Testing a trial state with one node for a quadratic-plus-quartic potential in two dimensions

(a) A particle in two dimensions has H = −∇² + V with V = r⁴ + r² (ħ²/2m = 1). E₀ < E₁ < … are its levels among radial states. Here ∇²ψ = ψ″ + ψ′/r, with weight r. The state ψ = (r² − 1/2)φ with φ = e^(−r²) has as many nodes as the eigenfunction of E₁, and mean energy C. Prove or refute the claim E₁ ≤ C.
(b) As in (a), with V = r⁴ + 2r².
(c) As in (a), with V = r⁴ + 4r² and ψ = (r² − 1/3)φ.

Bounds are rounded outwards (lower ones down, upper ones up). Gaps and percentages come from the rounded numbers as printed.

(a) The variational principle covers the trial state only if it is orthogonal to the exact lowest state. Here ψ′/φ = 3r − 2r³. Averaging over the normalized φ², ⟨rⁿ⁺²⟩/⟨rⁿ⟩ = (n + 2)/4, so ⟨r²⟩ = 1/2, ⟨r⁴⟩ = 1/2, ⟨r⁶⟩ = 3/4 and ⟨r⁸⟩ = 3/2. Then
  norm = ⟨r⁴ − r² + 1/4⟩ = 1/2 − 1/2 + 1/4 = 1/4
  kinetic = ⟨4r⁶ − 12r⁴ + 9r²⟩ = 3 − 6 + 9/2 = 3/2
  potential = ⟨r⁸ − 3r⁴/4 + r²/4⟩ = 3/2 − 3/8 + 1/8 = 5/4
so C = (3/2 + 5/4)/(1/4) = 11.

The harmonic potential V₀ = 4r² has levels eₙ = 2(4n + 2). Since
  V − V₀ + 9/4 = r⁴ − 3r² + 9/4 = (r² − 3/2)² ≥ 0
min–max gives E₁ ≥ 12 − 9/4 = 39/4.

A second Ritz value is always an upper bound. Take φ = e^(−9r²/8) and the orthogonal χ = (r² − 4/9)φ. Matrix elements are taken as (g, Hh) = ∫(g′h′ + Vgh). Averaging over the normalized φ², ⟨rⁿ⁺²⟩/⟨rⁿ⟩ = 2(n + 2)/9, so ⟨r²⟩ = 4/9, ⟨r⁴⟩ = 32/81, ⟨r⁶⟩ = 128/243 and ⟨r⁸⟩ = 2048/2187. Then
  (φ, Hφ) = ⟨r⁴ + 97r²/16⟩ = 32/81 + 97/36 = 1001/324
  (φ, Hχ) = ⟨r⁶ + 809r⁴/144 − 259r²/36⟩ = 128/243 + 1618/729 − 259/81 = −329/729
  (χ, Hχ) = ⟨r⁸ + 745r⁶/144 − 2299r⁴/162 + 745r²/81⟩ = 2048/2187 + 5960/2187 − 36784/6561 + 2980/729 = 14060/6561
  ‖χ‖² = ⟨r⁴ − 8r²/9 + 16/81⟩ = 32/81 − 32/81 + 16/81 = 16/81
The Ritz values solve (E − 1001/324)(E − 3515/324) = 108241/104976, so E₀ ≤ 1129/162 − √((419/108)² + 108241/104976) < 2.959 and E₁ ≤ 1129/162 + √((419/108)² + 108241/104976) < 10.980. That is less than C, so the claim is true here.

So 9.750 ≤ E₁ ≤ 10.980, a gap of 16% of the spacing E₁ − E₀ (7.93). Numerically (uncertified) E₁ ≈ 10.8824. On the same scale the lower bound misses it by 14%, and the upper by 1.2%.

(b) Here ψ′/φ = 3r − 2r³. Averaging over the normalized φ², ⟨rⁿ⁺²⟩/⟨rⁿ⟩ = (n + 2)/4, so ⟨r²⟩ = 1/2, ⟨r⁴⟩ = 1/2, ⟨r⁶⟩ = 3/4 and ⟨r⁸⟩ = 3/2. Then
  norm = ⟨r⁴ − r² + 1/4⟩ = 1/2 − 1/2 + 1/4 = 1/4
  kinetic = ⟨4r⁶ − 12r⁴ + 9r²⟩ = 3 − 6 + 9/2 = 3/2
  potential = ⟨r⁸ + r⁶ − 7r⁴/4 + r²/2⟩ = 3/2 + 3/4 − 7/8 + 1/4 = 13/8
so C = (3/2 + 13/8)/(1/4) = 25/2 = 12.5.

The harmonic potential V₀ = 81r²/16 has levels eₙ = (9/4)(4n + 2). Since
  V − V₀ + 19/8 = r⁴ − 49r²/16 + 19/8 = (r² − 49/32)² + 31/1024 ≥ 0
min–max gives E₁ ≥ 27/2 − 19/8 = 89/8.

Take φ = e^(−7r²/6) and the orthogonal χ = (r² − 3/7)φ. Averaging over the normalized φ², ⟨rⁿ⁺²⟩/⟨rⁿ⟩ = 3(n + 2)/14, so ⟨r²⟩ = 3/7, ⟨r⁴⟩ = 18/49, ⟨r⁶⟩ = 162/343 and ⟨r⁸⟩ = 1944/2401. Then
  (φ, Hφ) = ⟨r⁴ + 67r²/9⟩ = 18/49 + 67/21 = 523/147
  (φ, Hχ) = ⟨r⁶ + 442r⁴/63 − 55r²/7⟩ = 162/343 + 884/343 − 165/49 = −109/343
  (χ, Hχ) = ⟨r⁸ + 415r⁶/63 − 761r⁴/49 + 459r²/49⟩ = 1944/2401 + 7470/2401 − 13698/2401 + 1377/343 = 765/343
  ‖χ‖² = ⟨r⁴ − 6r²/7 + 9/49⟩ = 18/49 − 18/49 + 9/49 = 9/49
The Ritz values solve (E − 523/147)(E − 85/7) = 11881/21609, so E₀ ≤ 1154/147 − √((631/147)² + 11881/21609) < 3.50 and E₁ ≤ 1154/147 + √((631/147)² + 11881/21609) < 12.21. That is less than C, so the claim is true here.

So 11.12 ≤ E₁ ≤ 12.21, a gap of 13% of the spacing E₁ − E₀ (8.66). Numerically (uncertified) E₁ ≈ 12.152. On the same scale the lower bound misses it by 12%, and the upper by 0.67%.

(c) Here ψ′/φ = 8r/3 − 2r³. Averaging over the normalized φ², ⟨rⁿ⁺²⟩/⟨rⁿ⟩ = (n + 2)/4, so ⟨r²⟩ = 1/2, ⟨r⁴⟩ = 1/2, ⟨r⁶⟩ = 3/4 and ⟨r⁸⟩ = 3/2. Then
  norm = ⟨r⁴ − 2r²/3 + 1/9⟩ = 1/2 − 1/3 + 1/9 = 5/18
  kinetic = ⟨4r⁶ − 32r⁴/3 + 64r²/9⟩ = 3 − 16/3 + 32/9 = 11/9
  potential = ⟨r⁸ + 10r⁶/3 − 23r⁴/9 + 4r²/9⟩ = 3/2 + 5/2 − 23/18 + 2/9 = 53/18
so C = (11/9 + 53/18)/(5/18) = 15.

The harmonic potential V₀ = 25r²/4 has levels eₙ = (5/2)(4n + 2). Since
  V − V₀ + 81/64 = r⁴ − 9r²/4 + 81/64 = (r² − 9/8)² ≥ 0
min–max gives E₁ ≥ 15 − 81/64 = 879/64.

Take φ = e^(−4r²/3) and the orthogonal χ = (r² − 3/8)φ. Averaging over the normalized φ², ⟨rⁿ⁺²⟩/⟨rⁿ⟩ = 3(n + 2)/16, so ⟨r²⟩ = 3/8, ⟨r⁴⟩ = 9/32, ⟨r⁶⟩ = 81/256 and ⟨r⁸⟩ = 243/512. Then
  (φ, Hφ) = ⟨r⁴ + 100r²/9⟩ = 9/32 + 25/6 = 427/96
  (φ, Hχ) = ⟨r⁶ + 773r⁴/72 − 19r²/2⟩ = 81/256 + 773/256 − 57/16 = −29/128
  (χ, Hχ) = ⟨r⁸ + 373r⁶/36 − 1207r⁴/64 + 153r²/16⟩ = 243/512 + 3357/1024 − 10863/2048 + 459/128 = 4167/2048
  ‖χ‖² = ⟨r⁴ − 3r²/4 + 9/64⟩ = 9/32 − 9/32 + 9/64 = 9/64
The Ritz values solve (E − 427/96)(E − 463/32) = 841/2304, so E₀ ≤ 227/24 − √((481/96)² + 841/2304) < 4.412 and E₁ ≤ 227/24 + √((481/96)² + 841/2304) < 14.506. That is less than C, so the claim is true here.

So 13.734 ≤ E₁ ≤ 14.506, a gap of 7.6% of the spacing E₁ − E₀ (10.1). Numerically (uncertified) E₁ ≈ 14.4743. On the same scale the lower bound misses it by 7.3%, and the upper by 0.31%.